Ground-state bootstrap of coupled anharmonic modes

On the whole of ℝ², with ħ = 1, H = ½(p_x² + p_y²) + V and
  V = 0.5x² + 0.5x⁴ − 0.5y² + 0.25y⁴ + 0.5x²y² − 0.25x³ − 0.25y.
Bound the ground energy E₀ on both sides.

Bounds, including derived ones, are rounded outwards (lower ones down, upper ones up). Widths, growth factors and percentages come from the printed numbers, and keep two significant digits.

The partial derivatives of V are
  V_x = 2x³ + xy² − 0.75x² + x
  V_y = x²y + y³ − y − 0.25
Stationarity, ⟨[H, O]⟩ = 0, gives
  O = xp_x: ⟨p_x²⟩ = 2⟨x⁴⟩ + ⟨x²y²⟩ − 0.75⟨x³⟩ + ⟨x²⟩
  O = yp_y: ⟨p_y²⟩ = ⟨x²y²⟩ + ⟨y⁴⟩ − ⟨y²⟩ − 0.25⟨y⟩
  O = p_x: 2⟨x³⟩ + ⟨xy²⟩ − 0.75⟨x²⟩ + ⟨x⟩ = 0
  O = p_y: ⟨x²y⟩ + ⟨y³⟩ − ⟨y⟩ − 0.25 = 0
So E₀ = ⟨ε⟩, with ε = 1.5x⁴ + 1.5x²y² + 0.75y⁴ − 0.625x³ + x² − y² − 0.375y.

Every state has ⟨O†O⟩ ≥ 0, and the ground state also has ⟨O†[H, O]⟩ ≥ 0, as O cannot lower its energy. For O = ∂_x + W, with a polynomial W, these are ⟨P⟩ ≥ 0 and ⟨N⟩ ≥ 0, where
  P = xV_x + W² − W_x, N = ½V_xx − 2WV_x + 0.5|∇W|², and likewise in the other variables.

From below:
  O = ∂_x − 0.1 + 1.6x − 0.1x²: P₁ = 2.01x⁴ + x²y² − 1.07x³ + 3.58x² − 0.12x − 1.59
  O = ∂_y − 0.3 + 0.5y + 0.2x² + 0.2y²: P₂ = 0.04x⁴ + 1.08x²y² + 1.04y⁴ + 0.2x²y + 0.2y³ − 0.12x² − 0.87y² − 0.95y − 0.41
  ε − 0.5P₁ − 0.5P₂ = 0.475x⁴ + 0.46x²y² + 0.23y⁴ − 0.09x³ − 0.1x²y − 0.1y³ − 0.73x² − 0.565y² + 0.06x + 0.1y + 1
This equals 0.56 + vᵀGv, where the positive pivots of G's Gaussian elimination show that it is a sum of squares:
  v = (y², x², y, x, 1), G = [0.23, 0.23, −0.05, 0, −0.295; 0.23, 0.475, −0.05, −0.045, −0.384; −0.05, −0.05, 0.025, 0, 0.05; 0, −0.045, 0, 0.038, 0.03; −0.295, −0.384, 0.05, 0.03, 0.44], pivots ≈ 0.23, 0.25, 0.014, 0.030, 0.0089
Hence E₀ ≥ 0.56.

From above:
  O = ∂_x + 2.1x − 0.06y: N₃ = −8.4x⁴ + 0.24x³y − 4.2x²y² + 0.12xy³ + 3.15x³ − 0.09x²y − 1.2x² + 0.12xy + 0.5y² − 0.75x + 2.7068
  O = ∂_y − 0.06x + 1.5y: N₄ = 0.12x³y − 3x²y² + 0.12xy³ − 3y⁴ + 0.5x² − 0.12xy + 4.5y² − 0.03x + 0.75y + 0.6268
  −ε − 0.25N₃ − 0.3N₄ − 0.08V_x − 0.13V_y = 0.6x⁴ − 0.096x³y + 0.45x²y² − 0.066xy³ + 0.15y⁴ − 0.3225x³ − 0.1075x²y − 0.08xy² − 0.13y³ − 0.79x² + 0.006xy − 0.475y² + 0.1165x + 0.28y − 0.83224
This equals −1.37 + vᵀGv:
  v = (y², xy, x², y, x, 1), G = [0.15, −0.033, 0.196, −0.065, −0.0271, −0.264; −0.033, 0.058, −0.048, −0.0129, 0.0374, 0.0228; 0.196, −0.048, 0.6, −0.09115, −0.16125, −0.449; −0.065, −0.0129, −0.09115, 0.053, −0.0198, 0.14; −0.0271, 0.0374, −0.16125, −0.0198, 0.108, 0.05825; −0.264, 0.0228, −0.449, 0.14, 0.05825, 0.53776], pivots ≈ 0.15, 0.051, 0.34, 0.010, 0.0079, 0.013
Hence E₀ ≤ 1.37.

Give weight 1 to x and y and weight 2 to each momentum. Both conditions, for all O up to a total weight, and stationarity, for products of two such O, form a semidefinite program in the moments. Its least and greatest ⟨H⟩ bound E₀, and its duals are checked exactly. The width between the bounds is relative to the zero-point energy, E₀ − min V ≈ 1.40.

constraints | free moments | lower | upper | width | seconds
⟨V⟩ with position moments only | 14 | −0.5141 | none | — | 0.009
weight 2, without ⟨O†[H, O]⟩ ≥ 0 | 11 | 0.61 | none | — | 0.02
weight 2 (8 operators) | 17 | 0.61 | 1.24 | 0.45 | 0.03
weight 3 (16 operators) | 35 | 0.8747 | 0.930 | 0.040 | 0.1
weight 4 (30 operators) | 52 | 0.881331 | 0.8829 | 0.0011 | 0.3
weight 5 (50 operators) | 85 | 0.88137947 | 0.8813843 | 3.5×10⁻⁶ | 2
weight 6 (80 operators) | 115 | 0.88137967 | 0.88137970 | 2.1×10⁻⁸ | 9

Trial states give E₀ ≤ 0.8851 (Hartree product) and E₀ ≤ 0.88137968 (44 oscillator states a variable). The bootstrap's upper bound passes the first at weight 4.

With constraints left out at weight 4, each bound's distance from the opposite end of the best interval, [0.88137967, 0.88137968], grows by the factor in brackets:

restriction | lower | upper
momenta appear in no product | 0.868 (×270) | 1.24 (×240)
no product of two momenta | 0.88103 (×7.2) | 0.8839 (×1.7)
⟨O†O⟩ only without momenta | 0.69 (×3900) | 0.969 (×58)
⟨O†O⟩ only to weight 3 | 0.8779 (×71) | 0.905 (×16)
no O of weight 4 acts on y | 0.8755 (×120) | 0.925 (×29)

The same constraints bound other means. The further columns are uncertified.

mean of | certified at weight 4 | a loose optimum at weight 2, without ⟨O†[H, O]⟩ ≥ 0 | Hartree product state
x | [0.06280, 0.06304] | 0.063 | 0.061
y | [0.3378, 0.3432] | 0.12 | 0.33
x² | [0.28757, 0.28793] | 0.32 | 0.29
y² | [0.6605, 0.6645] | 0.94 | 0.66
xy | [0.01792, 0.01838] | 0.0033 | 0.021
x⁴ | [0.23545, 0.23595] | 0.11 | 0.23
p_x² | [0.89132, 0.89189] | 0.79 | 0.89

The covariance of x and y is in [−0.00372, −0.00283], so they are anticorrelated. A Gaussian with variances 0.28 and 0.49, centred at (0.07, 0.29), gives E₀ ≤ 0.9169, above the best upper bound by 2.5% of the zero-point energy. The harmonic approximation min V + ½Σω, with min V ≈ −0.514 and ω ≈ 1.49, 1.64, gives 1.051, which is provably too high.